Delsarte–Yudin and Cohn–Woo three-point bounds for 52 particles on the sphere S⁷ with the logarithmic repulsion −ln r

N = 52 classical particles lie on the unit sphere in ℝ⁸, and r is the chord between two. The energy E sums −ln r over all 1326 pairs, and E₀ is its minimum.

Bounds are rounded outwards (lower ones down, upper ones up). The percentages that pairs and triples leave or close come from the printed bounds.

With t = x·y = 1 − r²/2, a pair has f(t) = −½ ln(2 − 2t). The zonal polynomials of S⁷ are P₁ = t, P₂ = (8t² − 1)/7, P₃ = (10t³ − 3t)/7, P₄ = (40t⁴ − 20t² + 1)/21, P₅ = (56t⁵ − 40t³ + 5t)/21, … By the addition theorem, each structure factor S_k = 1 + (1/26) Σ_pairs P_k(t) is a sum of squares. For h = Σ c_k P_k,
E = 1352 c₀ − 26 h(1) + Σ_pairs (f − h) + 26 Σ_(k≥1) c_k S_k,
so E₀ ≥ 1352 c₀ − 26 h(1) if h ≤ f and c₁, c₂, … ≥ 0.

Where should h touch f? The uniform moments are ⟨t^j⟩ = 0, 1/8, 0, 3/80, 0, … If S₁ to S_m vanished, a particle's 51 partners would have Σ t^j = 52⟨t^j⟩ − 1 = −1, 11/2, −1, 19/20, −1, … up to j = m. Rule m, the Gauss or Radau quadrature for these sums, puts w partners at each root t of a polynomial. As f's derivatives are nonnegative, its Hermite interpolant there is an h ≤ f. Each has c_k ≥ 0, and proves E₀ ≥ 26 Σ w f. The last column is the rule's own 1 + Σ w P_(m+1)(t), which no real configuration can make negative. All entries are calculated from the unrounded t and w.
m | polynomial | t (w) | f(t) | lower bound | S_(m+1)
1 | 51t + 1 | −0.020 (51) | −0.3563 | −472.5 | −6.3
2 | (t + 1)(100t − 9) | −1 (5.13), 0.090 (45.87) | −0.6931, −0.2994 | −449.6 | −5.9
3 | 86t² + 14t − 9 | −0.415 (20.78), 0.252 (30.22) | −0.5201, −0.2013 | −439.134 | −0.40
4 | (t + 1)(90t² + 10t − 9) | −1 (0.37), −0.377 (21.92), 0.266 (28.71) | −0.6931, −0.5064, −0.1923 | −438.778 | 1.3
At m = 5, 20t³ + 70t² + 8t − 7 has a root outside (−1, 1). Rule 4 has S₆ = 2.4, S₇ = 0.13, S₈ = 0.83, S₉ = 0.87, S₁₀ = 1.5, and nothing negative up to k = 18, so by duality those degrees add nothing.

For an explicit h of degree 4, round the nodes to −1, −0.4, −0.4, 0.3, 0.3 (doubled where h is tangent). Calculated unrounded and shown to 6 decimals, f's divided differences are
order 0: −0.693147, −0.51481, −0.51481, −0.168236, −0.168236
order 1: 0.297229, 0.357143, 0.495105, 0.714286
order 2: 0.099856, 0.197089, 0.313115
order 3: 0.074794, 0.165752
order 4: 0.069967
h = −0.693147 + 0.297229(t + 1) + 0.099856(t + 1)(t + 0.4) + 0.074794(t + 1)(t + 0.4)² + 0.069967(t + 1)(t + 0.4)²(t − 0.3)
= −0.347367 + 0.499875t + 0.263872t² + 0.179745t³ + 0.069967t⁴
= −0.311759 + 0.553798 P₁ + 0.261499 P₂ + 0.125822 P₃ + 0.036733 P₄.
Here f − h = (t + 1)(t + 0.4)²(t − 0.3)² f⁽⁵⁾(ξ)/120 ≥ 0, h(1) = 0.66609 and E₀ ≥ −438.82.

Could real particles follow rule 4? Call its shells A, B, C. The polynomials ℓ_a = Σ ℓ_ak P_k that are 1 on shell a and 0 on the others are 0.0317 + 0.1408 P₁ + 1.1092 P₂, 0.351 − 1.8349 P₁ − 2.1859 P₂, 0.6173 + 1.694 P₁ + 1.0767 P₂. Sums of their products would be uniform averages, so a pair in shell c, at t, would carry 52 Σ ℓ_ak ℓ_bk P_k(t)/n_k − ℓ_a(1)δ_bc − ℓ_b(1)δ_ac triangles with the other sides a and b, where n_k = 1, 8, 35 counts harmonics. The table uses the unrounded t and ℓ, and takes each triangle on one of its sides.
ab on c | Gram determinant | count
AA on A | −4 | −0.812
AB on A | −1.895 | 2.326
AC on A | −0.539 | −2.147
BB on A | −0.567 | −8.377
BC on A | −0.012 | 27.975
CC on A | −0.282 | 2.883
BB on B | 0.468 | 5.642
BC on B | 0.721 | 15.422
CC on B | 0.664 | 12.822
CC on C | 0.826 | 17.883
The count is negative for AA on A, AC on A and BB on A. The count is positive, although a negative determinant forbids the triangle, for AB on A, BC on A and CC on A.

For three distinct particles x, y, z let u = x·y, v = x·z, p = y·z − uv and q = (1 − u²)(1 − v²). The zonal polynomials of the azimuths about x become Q₀ = 1, Q₁ = p, Q₂ = (7p² − q)/6, Q₃ = (3p³ − pq)/2, Q₄ = (33p⁴ − 18p²q + q²)/16, Q₅ = (143p⁵ − 110p³q + 15pq²)/48, … Averaged over triples, M_k[i, j] = 50⟨u^i v^j Q_k⟩ + ⟨u^(i+j) (1 − u²)^k⟩ is positive semidefinite, by the same addition theorem, and the Gram determinant requires q ≥ p². A semidefinite program adds this up to total degree D, and interval arithmetic verifies its bound.
D | moments | nearest shells t (w) with w > 0.06, uncertified | lower bound | seconds
8 | 40 | −1 (0.1), −0.88 (0.5), −0.37 (21.8), 0.27 (28.6) | −438.731 | 0.5
10 | 66 | −1 (0.1), −0.81 (0.8), −0.37 (20.2), −0.14 (2), 0.27 (27.9) | −438.691 | 1.1
12 | 101 | …, −0.85 (0.1), −0.53 (6), −0.31 (16.7), 0.11 (1.8), 0.28 (26.3) | −438.664 | 5.4
14 | 146 | …, −0.57 (3.7), −0.35 (17.3), −0.09 (2.2), 0.19 (5.4), 0.29 (22.3) | −438.650 | 11
16 | 203 | …, −0.38 (9.4), −0.27 (9.1), 0.15 (3.2), 0.28 (23.8), 0.36 (1.1) | −438.648 | 24

The best of 1000 numerical descents has, numerically, 7 kinds of site, with t from −0.651 to 0.441. Its verified energy gives −438.648 ≤ E₀ ≤ −438.412. Random positions average −408.85, so the correlation energy (the amount that the upper bound saves) is 29.56. Pairs alone leave 1.2% of the correlation energy. Triples close 12.8% of that at D = 8, 23.8% at D = 10, 31.1% at D = 12, 35.0% at D = 14 and 35.5% at D = 16, leaving 0.80%.

At D = 10 the gain over pairs (uncertified) falls to 86% without M₀, 16% without M₁, 36% without M₂ and 31% without M₃. It stays above 95% without any one of q ≥ p², M₄ and M₅. At D = 16, S₁ to S₆ are 0, 0.00013, 0, 0.026, 1.5, 1.9 in the relaxed optimum (where 0 means under 10⁻⁴) and 0, 0.00015, 0.0057, 0.041, 1.8, 1.5 in the trial. On the trial, the certificate's slack comes from penalized triangles (34%), M₃ (33%), M₂ (12%), M₄ (12%) and smaller terms (9%). No pair's slack can exceed the gap, so interval bounds on it show that a ground state has every r ≥ 0.18.